Random springs in a harmonic Shastry–Sutherland lattice: the zero-point energy

Atoms of mass 1 on the infinite Shastry–Sutherland lattice (a square lattice with orthogonal diagonals in every second square) have one displacement x each. A site has 4 square bonds and 1 diagonal bond. A bond costs ½K(x_i − x_j)², with K = 1 (square) and 1 (diagonal), and each site has a tether 2x². Independently, with probability 1/2, each diagonal bond has its stiffness multiplied by 1/9.
Bound the quantum ground-state energy per atom, e, with ħ = 1.

Bounds and ranges, including those in percent, are rounded outwards (lower ends down, upper ends up). Gaps and other percentages come from the printed bounds.

Let ξ = 1 or 1/9 be the factor on a diagonal bond's stiffness, so that ξ_k = ⟨ξᵏ⟩ = 5/9, 41/81, 365/729, 3281/6561, 29525/59049. With D the force-constant matrix in mass-weighted coordinates, e = ½ tr √D per atom. This is 1.4870119 to 1.4870120 if every ξ = 1, and 1.4125036 to 1.4125037 if every ξ = 1/9. It is jointly concave in the ξ's and, as a trace norm, jointly convex in their square roots. By Jensen's inequality, the uniform crystal with ξ = 5/9 gives e ≤ 1.450692, and that with ξ = 4/9 = ⟨√ξ⟩² gives e ≥ 1.441330. Raising one ξ lowers D^(−1/2), and with it the slope of e in any other, so e is also concave in the probability. Two pure domains thus give e ≥ 1/2 × 1.4870119 + 1/2 × 1.4125036 ≥ 1.449757.

At most μ₀ = 1 mode per atom can have ω > 0. The moments μ_k = tr Dᵏ per atom are sums over closed walks on the springs. Staying on one has the weight K(1/m_i + 1/m_j), and stepping to another at the same atom ±K/m (a tether is a spring with one end fixed). Using one diagonal bond j times brings a factor ξ_j:
μ₁ = 8 + ξ₁ = 77/9
μ₂ = 68 + 16ξ₁ + 2ξ₂ = 6310/81
μ₃ = 608 + 198ξ₁ + 48ξ₂ + 4ξ₃ = 542594/729
μ₄ = 5668 + 2240ξ₁ + 784ξ₂ + 128ξ₃ + 8ξ₄ = 48402940/6561
μ₅ = 54688 + 24380ξ₁ + 10880ξ₂ + 2600ξ₃ + 320ξ₄ + 16ξ₅ ≈ 75209.41

Now 2e sums ω over the modes, and μ_k sums ω²ᵏ. By Hölder's inequality, e ≤ ½√(μ₀μ₁) ≤ 1.4625 and e ≥ ½√(μ₁³/μ₂) ≥ 1.4176. Polynomials that are nonnegative for ω ≥ 0 and have no odd power beyond ω, summed over the modes, do better:
(ω − 3)⁴(ω² + 12ω + 45) = ω⁶ − 45ω⁴ + 1215ω² − 3888ω + 3645 ≥ 0, so 7776e ≤ 3645μ₀ + 1215μ₁ − 45μ₂ + μ₃, or e ≤ 1.4505.
ω(ω − 3)⁴(ω³ + 12ω² + 52.2ω + 86.4) = ω⁸ − 37.8ω⁶ + 567ω⁴ − 5103ω² + 6998.4ω ≥ 0, so 13996.8e ≥ 5103μ₁ − 567μ₂ + 37.8μ₃ − μ₄, or e ≥ 1.4464.

Such polynomials with n double roots need the moments up to μ_2n, and the best roots are Gauss nodes. The moments are exact, from an expansion in the fluctuations of ξ with the listed number of terms.
n | μ_2n/μ_(2n−1) | terms | e ≥ | e ≤ | gap/upper bound | seconds from n − 1 to n
2 | 9.91 | 27 | 1.44790 | 1.45007 | 0.15% | 0.001
3 | 10.4 | 71 | 1.449644 | 1.449770 | 0.0087% | 0.002
4 | 10.7 | 164 | 1.449750 | 1.449759 | 0.00062% | 0.002
The moments haven't caught up with the lower bound from uniform crystals, and 1.449757 ≤ e ≤ 1.449759.

The random mixture lies at most 0.000087% above two pure domains. At other probabilities, with n = 15:
probability | μ₁ | μ₂ | e ≥ | e ≤ | excess over domains
0.1 | 401/45 | 34174/405 | 1.479561 | 1.479562 | at most 0.000063%
0.25 | 79/9 | 6638/81 | 1.468384 | 1.468385 | at most 0.000012%
0.75 | 25/3 | 1994/27 | 1.431130 | 1.431131 | at most 0.000023%
0.9 | 8.2 | 3214/45 | 1.419954 | 1.419955 | at most 0.000041%